Three strictly correlated electrons in a dot of 14 squares

In the continuous plane, the density ρ is constant on unit squares, listed with their lowest corners: A (0,0) 0.05, B (1,0) 0.15, C (2,0) 0.15, D (0,1) 0.15, E (1,1) 0.35, F (2,1) 0.35, G (3,1) 0.2, H (1,2) 0.4, J (2,2) 0.4, K (3,2) 0.25, L (1,3) 0.2, M (2,3) 0.25, P (2,4) 0.05, Q (3,4) 0.05. Pairs at distance d repel with w = 1/√(d² + 1). V is the least mean repulsion of any plan, a joint distribution of the 3 positions with density ρ.

Bounds on V are rounded outwards (lower ones down, upper ones up), and the constant κ is rounded up. Gaps come from the printed numbers.

With ∫rρ = (6.5, 6.4) and ∫r²ρ = 33.20, the mean d² of a pair is at most (33.20 − 83.21/3) ≈ 5.46, which would need a fixed centre of mass. As w is falling and convex in d², V ≥ 1.180.

A plan on cell centres becomes a continuous one, with the same distances, when all particles slide together across their cells. This one gives V ≤ 1.377:
probability | cells | d² | repulsion, rounded
0.05 | AFJ | 5, 8, 1 | 0.408 + 0.333 + 0.707 = 1.448
0.1 | BHK | 4, 8, 4 | 0.447 + 0.333 + 0.447 = 1.227
0.05 | BJL | 5, 9, 2 | 0.408 + 0.316 + 0.577 = 1.301
0.15 | CHJ | 5, 4, 1 | 0.408 + 0.447 + 0.707 = 1.562
0.1 | DFJ | 4, 5, 1 | 0.447 + 0.408 + 0.707 = 1.562
0.05 | DFM | 4, 8, 4 | 0.447 + 0.333 + 0.447 = 1.227
0.05 | EGL | 4, 4, 8 | 0.447 + 0.447 + 0.333 = 1.227
0.15 | EGM | 4, 5, 5 | 0.447 + 0.408 + 0.408 = 1.263
0.05 | EJP | 2, 10, 4 | 0.577 + 0.302 + 0.447 = 1.326
0.1 | EKL | 5, 4, 5 | 0.408 + 0.447 + 0.408 = 1.263
0.05 | FHK | 2, 2, 4 | 0.577 + 0.577 + 0.447 = 1.601
0.05 | FHM | 2, 4, 2 | 0.577 + 0.447 + 0.577 = 1.601
0.05 | FHQ | 2, 10, 8 | 0.577 + 0.302 + 0.333 = 1.212

For a lower bound, take any plan and round each coordinate up or down at random, independently and without bias, to a mesh of spacing h. That adds a variance of h²/6 on average, so if w″ ≤ κ the repulsion rises by at most κh²/6 for each pair and axis, or κh² in all. Here w″ peaks at d² = 1.5, and κ = 0.203 suffices. Whatever the plan, each cell's weight goes equally to its corners, giving node occupations m. So for any potential u on the nodes, the rounded plan costs at least the mesh bound, Σmu + min(repulsion − Σu), minimized over all their configurations. For h = 1, with an optimal u rounded:
y = 0, x = 0, 1, 2, 3: m = 0.0125, 0.05, 0.075, 0.0375; u = 0.057, 0.17, 0.227, 0.181
y = 1, x = 0, 1, 2, 3, 4: m = 0.05, 0.175, 0.25, 0.175, 0.05; u = 0.17, 0.373, 0.546, 0.416, 0.212
y = 2, x = 0, 1, 2, 3, 4: m = 0.0375, 0.225, 0.375, 0.3, 0.1125; u = 0.227, 0.546, 0.781, 0.588, 0.286
y = 3, x = 1, 2, 3, 4: m = 0.15, 0.3125, 0.225, 0.0625; u = 0.416, 0.588, 0.458, 0.24
y = 4, x = 1, 2, 3, 4: m = 0.05, 0.125, 0.0875, 0.0125; u = 0.209, 0.286, 0.24, 0.137
y = 5, x = 2, 3, 4: m = 0.0125, 0.025, 0.0125; u = 0.072, 0.053, 0
Rounded down, Σmu is 1.3948 and the minimum is −0.1571, with particles at (2, 0), (2, 2) and (2, 4).

Finer meshes, with upper bounds from sliding plans across cells of side h (the best of which stands for V in gap/V), give
h | nodes | mesh bound | κh², rounded up | V ≥ | V ≤ | gap/V | time
1 | 25 | 1.237 | 0.203 | 1.034 | 1.377 | 26% | 0.02 s
1/2 | 77 | 1.278 | 0.051 | 1.227 | 1.310 | 6.4% | 0.08 s
1/3 | 157 | 1.287 | 0.023 | 1.264 | 1.302 | 2.9% | 0.5 s
1/4 | 265 | 1.2906 | 0.0127 | 1.2779 | 1.2985 | 1.6% | 2 s

Averages over the finest plan (uncertified):
one electron in | the others' centre | nearest neighbour
A, around (0.5, 0.5) | (2.4, 2.5) | 2.3
B, around (1.5, 0.5) | (2.4, 2.7) | 2.0
C, around (2.5, 0.5) | (2.1, 2.6) | 2.1
D, around (0.5, 1.5) | (2.6, 2.3) | 2.1
E, around (1.5, 1.5) | (2.6, 2.7) | 1.7
F, around (2.5, 1.5) | (1.9, 2.6) | 1.6
G, around (3.5, 1.5) | (1.7, 2.3) | 1.9
H, around (1.5, 2.5) | (2.7, 1.8) | 1.6
J, around (2.5, 2.5) | (1.9, 1.8) | 1.6
K, around (3.5, 2.5) | (1.7, 2.0) | 1.8
L, around (1.5, 3.5) | (2.4, 1.6) | 1.9
M, around (2.5, 3.5) | (1.9, 1.5) | 1.8
P, around (2.5, 4.5) | (2.0, 1.7) | 2.4
Q, around (3.5, 4.5) | (2.1, 1.8) | 2.7